An expectation value from energy bounds for a quartic potential in three dimensions

(a) A particle in three dimensions has H = −∇² + V with V = r⁴/4 + 2r³ + 9r² (ħ²/2m = 1). E₀ is its lowest energy. Enclose ⟨r²⟩₀, the average in the eigenstate of energy E₀.
(b) E₀ is its lowest energy with angular momentum ℓ = 1. The rest is as in (a).
(c) E₀ is its lowest energy with angular momentum ℓ = 2. The rest is as in (a).

Bounds are rounded outwards (lower ones down, upper ones up). Gaps and percentages come from the rounded numbers as printed.

(a) The ground state has no node, so work among radial states. Here ∇²ψ = ψ″ + 2ψ′/r, with weight r².

If H + λO ≥ e, then E₀ + λ⟨O⟩₀ ≥ e. With an upper bound on E₀, each sign of λ bounds ⟨O⟩₀ from one side. Here O = r². The state ψ = e^(−a²r²/2) has ⟨rⁿ⁺²⟩/⟨rⁿ⟩ = (n + 3)/(2a²) and ⟨r⟩ = 2/(√π·a), and kinetic energy 3a²/2. So ⟨H⟩ = 3a²/2 + 15/(16a⁴) + 8/(√π·a³) + 27/(2a²), which has a minimum near a = 1.85, and a = 15/8 gives E₀ ≤ 675/128 + 256/3375 + 4096/(3375√π) + 96/25 < 9.875. That decimal is used below.

For real W(r), integrating ‖ψ′ + Wψ‖² by parts gives H = A†A + U, with A = d/dr + W and U = V + div W − W², where div W = W′ + 2W/r (it is enough to treat ψ that vanish near r = 0). As A†A ≥ 0, H ≥ inf U, and a number lies under U if the difference can be written with no negative term.

With λ = 2, V becomes r⁴/4 + 2r³ + 11r². For W = 11r/3,
  div W = 11 and W² = 121r²/9
  U = r⁴/4 + 2r³ − 22r²/9 + 11
  U − 1347/128 = r⁴/4 + 2r³ − 22r²/9 + 61/128 = (r − 3/4)²(r²/4 + 19r/8 + 463/576) + (25/144)(r − 3/8)² ≥ 0
so H + 2O ≥ 1347/128 > 10.523. Hence ⟨O⟩₀ ≥ (1347/128 − 9.875)/2 = 83/256 > 0.324.

With λ = −2, V becomes r⁴/4 + 2r³ + 7r². For W = r²/5 + 74r/25,
  div W = 4r/5 + 222/25 and W² = r⁴/25 + 148r³/125 + 5476r²/625
  U = 21r⁴/100 + 102r³/125 − 1101r²/625 + 4r/5 + 222/25
  U − 222/25 = 21r⁴/100 + 102r³/125 − 1101r²/625 + 4r/5 = r(r − 1)²(21r/100 + 59/250) + r(r − 3/4)² + r²/2500 + 3r/2000 ≥ 0
so H − 2O ≥ 222/25 = 8.88. Hence ⟨O⟩₀ ≤ (222/25 − 9.875)/(−2) = 199/400 < 0.498.

So 0.324 ≤ ⟨r²⟩₀ ≤ 0.498, a gap of 50% of the observable's standard deviation (0.351). Numerically (uncertified) ⟨r²⟩₀ ≈ 0.4370. On the same scale the lower bound misses it by 32%, and the upper by 17%.

(b) Writing ψ = rYf(r), with Y a spherical harmonic, makes f a radial function in 5 dimensions, with ∇²f = f″ + 4f′/r and weight r⁴.

The state f = e^(−a²r²/2) has ⟨rⁿ⁺²⟩/⟨rⁿ⟩ = (n + 5)/(2a²) and ⟨r⟩ = 8/(3√π·a), and kinetic energy 5a²/2. So ⟨H⟩ = 5a²/2 + 35/(16a⁴) + 16/(√π·a³) + 45/(2a²), which has a minimum near a = 1.88, and a = 15/8 gives E₀ ≤ 1125/128 + 1792/10125 + 8192/(3375√π) + 32/5 < 16.736. That decimal is used below.

For real W(r), integrating ‖f′ + Wf‖² by parts gives H = A†A + U, with A = d/dr + W and U = V + div W − W², where div W = W′ + 4W/r (it is enough to treat f that vanish near r = 0).

With λ = 2, V becomes r⁴/4 + 2r³ + 11r². For W = 11r/3,
  div W = 55/3 and W² = 121r²/9
  U = r⁴/4 + 2r³ − 22r²/9 + 55/3
  U − 143/8 = r⁴/4 + 2r³ − 22r²/9 + 11/24 = (r − 3/4)²(r²/4 + 19r/8 + 3197/10944) + (625/912)(r − 131/200)² ≥ 0
so H + 2O ≥ 143/8 = 17.875. Hence ⟨O⟩₀ ≥ (143/8 − 16.736)/2 = 1139/2000 > 0.569.

With λ = −2, V becomes r⁴/4 + 2r³ + 7r². For W = r²/5 + 91r/30,
  div W = 6r/5 + 91/6 and W² = r⁴/25 + 91r³/75 + 8281r²/900
  U = 21r⁴/100 + 59r³/75 − 1981r²/900 + 6r/5 + 91/6
  U − 379/25 = (r − 1)²(21r²/100 + 181r/150 + 1/600) + (1/1800)(r − 3)² ≥ 0
so H − 2O ≥ 379/25 = 15.16. Hence ⟨O⟩₀ ≤ (379/25 − 16.736)/(−2) = 197/250 = 0.788.

So 0.569 ≤ ⟨r²⟩₀ ≤ 0.788, a gap of 50% of the observable's standard deviation (0.441). Numerically (uncertified) ⟨r²⟩₀ ≈ 0.7110. On the same scale the lower bound misses it by 32%, and the upper by 17%.

(c) Writing ψ = r²Yf(r), with Y a spherical harmonic, makes f a radial function in 7 dimensions, with ∇²f = f″ + 6f′/r and weight r⁶.

The state f = e^(−a²r²/2) has ⟨rⁿ⁺²⟩/⟨rⁿ⟩ = (n + 7)/(2a²) and ⟨r⟩ = 16/(5√π·a), and kinetic energy 7a²/2. So ⟨H⟩ = 7a²/2 + 63/(16a⁴) + 128/(5√π·a³) + 63/(2a²), which has a minimum near a = 1.89, and a = 15/8 gives E₀ ≤ 1575/128 + 1792/5625 + 65536/(16875√π) + 224/25 < 23.775. That decimal is used below.

For real W(r), integrating ‖f′ + Wf‖² by parts gives H = A†A + U, with A = d/dr + W and U = V + div W − W², where div W = W′ + 6W/r (it is enough to treat f that vanish near r = 0).

With λ = 3, V becomes r⁴/4 + 2r³ + 12r². For W = 4r²/25 + 189r/50,
  div W = 32r/25 + 1323/50 and W² = 16r⁴/625 + 756r³/625 + 35721r²/2500
  U = 561r⁴/2500 + 494r³/625 − 5721r²/2500 + 32r/25 + 1323/50
  U − 1323/50 = r(r − 1)²(561r/2500 + 47719/40000) + (1849/40000)r(r − 59/43)² ≥ 0
so H + 3O ≥ 1323/50 = 26.46. Hence ⟨O⟩₀ ≥ (1323/50 − 23.775)/3 = 179/200 = 0.895.

With λ = −3, V becomes r⁴/4 + 2r³ + 6r². For W = r²/5 + 59r/20,
  div W = 8r/5 + 413/20 and W² = r⁴/25 + 59r³/50 + 3481r²/400
  U = 21r⁴/100 + 41r³/50 − 1081r²/400 + 8r/5 + 413/20
  U − 513/25 = (r − 7/6)²(21r²/100 + 131r/100 + 1543/28800) + (17/1152)(r − 59/30)² ≥ 0
so H − 3O ≥ 513/25 = 20.52. Hence ⟨O⟩₀ ≤ (513/25 − 23.775)/(−3) = 217/200 = 1.085.

So 0.895 ≤ ⟨r²⟩₀ ≤ 1.085, a gap of 37% of the observable's standard deviation (0.511). Numerically (uncertified) ⟨r²⟩₀ ≈ 0.9755. On the same scale the lower bound misses it by 16%, and the upper by 21%.